Weighted clusters for the spin-1/2 ring-exchange model on the simplex-decorated square lattice, J = (1, 1, 1), K = −0.2

Spins 1/2 sit on the infinite square lattice with every site replaced by a fully connected group of sites, one for each of its bonds. Its 2D cell has four sites (A1 to A4), and A2(0,−1) is A2 shifted by (0,−1) cells. Each cell's eight bonds form three symmetry classes:
class 1, J₁ = 1: A1–A3, A1–A4, A2–A3, A2–A4 (making squares)
class 2, J₂ = 1: A1–A2, A3–A4 (making dimers)
class 3, J₃ = 1: A1–A2(0,−1), A3–A4(1,0) (making dimers)
H = Σ J Sᵢ·Sⱼ + K Σ R counts each bond once, with K = −0.2 and ħ = 1. Each cell has a term R on the rings A1–A2–A3–A4 and A1–A2–A4–A3. It is the cyclic permutation of the four spins plus its inverse. Bound the ground-state energy per site, e.

Bounds are rounded outwards (lower ones down, upper ones up). Unless stated otherwise, gaps and percentages come from the printed numbers.

Let c₁, c₂, c₃ be the means of ⟨S·S⟩ over each class and r that of ⟨R⟩ over the rings. Then e = c₁ + 0.5 c₂ + 0.5 c₃ − 0.1 r. One bond has S·S = −3/4, 1/4 at total spin 0, 1, with levels −0.75, 0.25. R lies between −2 and 2. Term by term, e ≥ −2 × 0.75 − (1/2) × 0.4 = −1.7000.

Any state bounds e from above. These repeat a unit along the given cell vectors, perhaps with commuting or disjoint gates on top, so that interval arithmetic can evaluate them on the infinite lattice.
optimized unit | repeated by | e ≤
four unentangled spins | (1,0) (0,1) | −0.25 + 10⁻⁶
one 16-site cluster | (2,0) (1,−2) | −0.4900
one 16-site and one 8-site cluster joined by six 4-site gates | (2,0) (0,3) | −0.5045

For Anderson's cluster bound, spread one cell's total couplings, 4 for c₁, 2 for c₂, 2 for c₃ and −0.4 for r, over the matching terms in a cluster, to make an operator W. Averaged over its symmetry copies, ⟨W⟩ = 4e in the ground state, so e ≥ λ/4 for its lowest eigenvalue λ. The weights can be tuned, and other terms added with weights that cancel over equivalent places, since neither changes that average. These are six of 48 clusters tried with tuned weights, each the best trade-off of bound and simplicity in its size range, except II, picked as a weaker contrast:
I, A1 with its four neighbours and two further sites: A1, A2(0,−1), A2, A1(0,−1), A1(0,1), A3, A4
II, a tetrahedron with its four neighbours: A1, A2, A3, A4, A1(0,1), A2(0,−1), A3(−1,0), A4(1,0)
III, A1 with its four neighbours and four further sites: A1, A2(0,−1), A2, A1(0,−1), A1(0,1), A3, A4, A3(0,−1), A4(0,−1)
IV, A1 with its four neighbours and six further sites: A1, A2(0,−1), A2, A1(0,−1), A1(0,1), A3, A4, A2(0,−2), A3(0,−1), A4(0,−1), A2(0,1)
V, A1 with its four neighbours and eight further sites: A1, A2(0,−1), A2, A1(0,−1), A1(0,1), A3, A4, A2(0,−2), A3(0,−1), A4(0,−1), A2(0,1), A3(−1,0), A4(1,0)
VI, a class-2 bond with its four neighbours and ten further sites: A1, A2, A3, A4, A1(0,1), A2(0,−1), A3(−1,0), A4(1,0), A1(0,−1), A2(0,1), A1(0,2), A2(0,−2), A3(0,1), A3(0,−1), A4(0,1), A4(0,−1)

The table has certified lower bounds on e, with the number of free weights in brackets. The gap is from a row's best bound to the best trial state's energy, relative to 0.4795, that state's depth below the infinite-temperature energy −0.025.
cluster | sites | bonds by class | equal weights | tuned weights | added pair terms | added four-site terms | gap | seconds
I | 7 | 4+3+2 | −0.5647 | −0.5328 (4) | −0.5304 (7) | −0.5304 (17) | 5.4% | 0.1
II | 8 | 4+2+4 | −0.5518 | none free | none free | none free | 9.9% | <0.1
III | 9 | 8+4+2 | −0.5967 | −0.5234 (8) | −0.5233 (13) | −0.5230 (71) | 3.9% | 0.5
IV | 11 | 8+5+3 | −0.5633 | −0.5184 (10) | −0.5169 (24) | not run | 2.6% | 0.7
V | 13 | 8+5+5 | −0.5608 | −0.5151 (11) | −0.5118 (31) | not run | 1.5% | 2
VI | 16 | 12+6+6 | −0.5723 | −0.5137 (8) | −0.5111 (19) | not run | 1.4% | 24
On VI, tuned weights close 86% of the gap from −0.5723 and added pair terms 3.8%. The 7 sites of I beat the 8 of II by 0.0214.

Number the sites of V from 1 to 13. Each row's terms share its weight evenly.
for | terms | equal weight | mean in a ground state of that W | tuned weight
c₁ | 1–6, 1–7 | 1 | −0.054 | 1.231
c₁ | 2–9, 2–10 | 1 | 0.000 | 0.853
c₁ | 3–6, 3–7 | 1 | −0.059 | 1.112
c₁ | 4–9, 4–10 | 1 | 0.000 | 0.804
c₂ | 1–3 | 0.4 | −0.465 | 1.096
c₂ | 2–4 | 0.4 | −0.589 | 0.922
c₂ | 5–11 | 0.4 | −0.633 | 0.129
c₂ | 6–7 | 0.4 | −0.326 | −0.041
c₂ | 9–10 | 0.4 | −0.750 | −0.106
c₃ | 1–2 | 0.4 | −0.296 | 1.007
c₃ | 3–5 | 0.4 | −0.304 | 0.537
c₃ | 4–8 | 0.4 | −0.372 | 0.361
c₃ | 6–13, 7–12 | 0.8 | −0.575 | 0.095
r | 1–3–6–7, 1–3–7–6 | −0.2 | 0.206 | −0.241
r | 4–2–9–10, 4–2–10–9 | −0.2 | 0.678 | −0.159
Equal weights let c₂ be −0.750 on 9–10 but −0.326 on the equivalent 6–7. Tuning gives these two terms the weights −0.11 and −0.041, and both means become −0.579 in a mixture of the tuned W's lowest states. For total Sᶻ = 1/2, 3/2, 5/2, 7/2, 9/2, W's lowest levels are −2.0601, −2.0601, −2.0004, −1.9265, −1.4382, and no other sector goes below the least of them. With these rounded weights, interval Cholesky factorization proves W ≥ −2.0602, so e ≥ −0.5151.

That optimum still tells apart operators that the lattice makes equivalent. Added terms equalize the sets (a), (b) and (c) in turn, each the best of up to four tried, using nine of the 20 further free weights.
set | added terms | mean just before its turn | weight
(a) | S·S on 1–8 | −0.105 | 0.091
(a) | S·S on 2–5 | −0.108 | −0.015
(a) | S·S on 12–13 | −0.579 | −0.076
(b) | S·S on 1–4 | 0.143 | 0.315
(b) | S·S on 1–5 | 0.136 | −0.218
(b) | S·S on 2–3 | 0.140 | 0.007
(b) | S·S on 2–8 | 0.138 | −0.033
(b) | S·S on 3–11 | 0.141 | 0.142
(b) | S·S on 6–12, 7–13 | 0.125 | −0.213
(c) | S·S on 3–9, 3–10 | −0.018 | −0.154
(c) | S·S on 4–6, 4–7 | −0.008 | 0.056
(c) | S·S on 6–11, 7–11 | 0.0003 | 0.098
The 15 earlier weights are now 1.556, 0.609, 1.344, 0.491, 0.901, 0.728, 0.207, 0.229, −0.065, 1.011, 0.456, 0.182, 0.351, −0.319, −0.081. With this rounding, W ≥ −2.0480, so e ≥ −0.5120, a gain of 0.0031. With unrounded weights, the three steps bring 69.8%, 20.5% and 9.7% of the gain. The table's −0.5118 comes from a separate certificate, with all 31 free weights tuned to seven decimals.

The best lower bound is the table's entry for VI with added pair terms, whose certificate isn't printed. So −0.5111 ≤ e ≤ −0.5045, which is 0.2545 to 0.2611 below the unentangled state's −0.25. Diagonalizing 20 sites with periods (2,−1) (1,2) gives an uncertified −0.5076.
uncertified mean | optimum of cluster VI | best trial state | difference × coefficient in e
c₁ | −0.0111 | 0.0000 | 0.0111
c₂ | −0.6395 | −0.7131 | −0.0368
c₃ | −0.2201 | −0.1242 | 0.0480
r | 0.7015 | 0.8584 | −0.0157
The last column adds up to 0.0066, which is cluster VI's gap.

Retuning cluster V, without added terms, at other values of K gives these bounds, beside its uncertified means:
K | e ≥ | c₁ | c₂ | c₃ | r
−0.8 | −0.7878 | 0.001 | −0.74 | −0.06 | 0.98
−0.6 | −0.6910 | 0.001 | −0.73 | −0.07 | 0.96
−0.4 | −0.5971 | −0.001 | −0.72 | −0.11 | 0.91
0 | −0.5091 | −0.16 | −0.15 | −0.54 | −0.28
0.2 | −0.5593 | −0.31 | 0.09 | −0.44 | −0.71
0.6 | −0.7277 | −0.42 | 0.19 | −0.26 | −0.91
Used as a trial state at another K, the original ground state has energy e + (0.5 r)(K + 0.2), which can't be below that row's bound. Since e ≤ −0.5045, K = 0 gives r ≥ (−0.5091 + 0.5045)/0.1 ≥ −0.046 and K = −0.4 gives r ≤ (−0.5971 + 0.5045)/(−0.1) ≤ 0.926.